Onsager's bound for 42 ions in a round harmonic trap

42 classical point ions move in three dimensions: 8 of kind A (charge q = 2, stiffness s = 1), 12 of kind B (charge q = 1, stiffness s = 2), 10 of kind C (charge q = 1, stiffness s = 4) and 12 of kind D (charge q = 3, stiffness s = 8). A pair at distance r has the energy qq′/r, and the trap gives each particle qsρ²/2, where ρ is its distance from the centre. Enclose the lowest energy E₀.

Bounds are rounded outwards (lower ones down, upper ones up). Percentage gaps come from the printed bounds.

Onsager's idea is to smear each charge over a ball of radius a. By Newton's theorem that can only lower the repulsions, and it adds the self-energy 3q²/(5a). The result is a charged fluid, whose energy is convex in its density, so it can't lie below the fluid's equilibrium.

The fluid. A layer that encloses the charge y balances at ρ³ = y/s, and adds (3/2)(sy²)^(1/3) per unit charge, whose integral is 0.9(sy⁵)^(1/3). Stiffer kinds lie inside, with empty gaps between them.
kind | y | ρ | energy
D | 0 to 36 | 0 to 1.651 | 706.5
C | 36 to 46 | 2.08 to 2.257 | 283.0
B | 46 to 58 | 2.844 to 3.072 | 315.8
A | 58 to 74 | 3.871 to 4.198 | 391.7
The total is 1697.0.

Smearing also raises a particle's trap energy by (3/10)qsa². The two costs are least at a³ = q/s, when the ball has the fluid's density, and then total 0.9q²/a. The table uses the unrounded a.
kind | a | cost each | cost in all
A | 1.2599 | 2.85732 | 22.9
B | 0.7937 | 1.13393 | 13.6
C | 0.63 | 1.42866 | 14.3
D | 0.7211 | 11.23245 | 134.8
Subtracting 185.6 gives E₀ ≥ 1511.4.

The best of 300 numerical descents gives 1511.4 ≤ E₀ ≤ 1533.3. Its particles lie at these ρ:
kind | fluid | crystal | 2a | median distance to the nearest particle of any kind
A | 3.87–4.20 | 8 at 3.90–3.91 | 2.52 | 2.39
B | 2.84–3.07 | 12 at 2.91–2.96 | 1.59 | 1.81
C | 2.08–2.26 | 10 at 2.14–2.15 | 1.26 | 1.37
D | 0.00–1.65 | 12 at 1.12–1.21 | 1.44 | 1.20

Overlapping balls account for 1.6% of the gap (uncertified, from unrounded values): 2 CD pairs within 1.35, the closest at 1.34 (under 0.1%) and 30 DD pairs within 1.44, the closest at 1.19 (1.6%). The rest is the smeared crystal's energy above the fluid's. Relative to the correlation energy, 163.7, by which the crystal undercuts the 1697.0 of the fluid, the gap is 13%. Other shapes, each at its best size, do no better:
smearing | lower bound | gap
hollow spheres | 1502.1 | 19%
Gaussian clouds | 1505.1 | 17%
balls of one radius, 0.761 | 1505.3 | 17%

By the virial theorem the trap holds a third of E₀, so in any ground state its energy is between 503.8 and 511.1.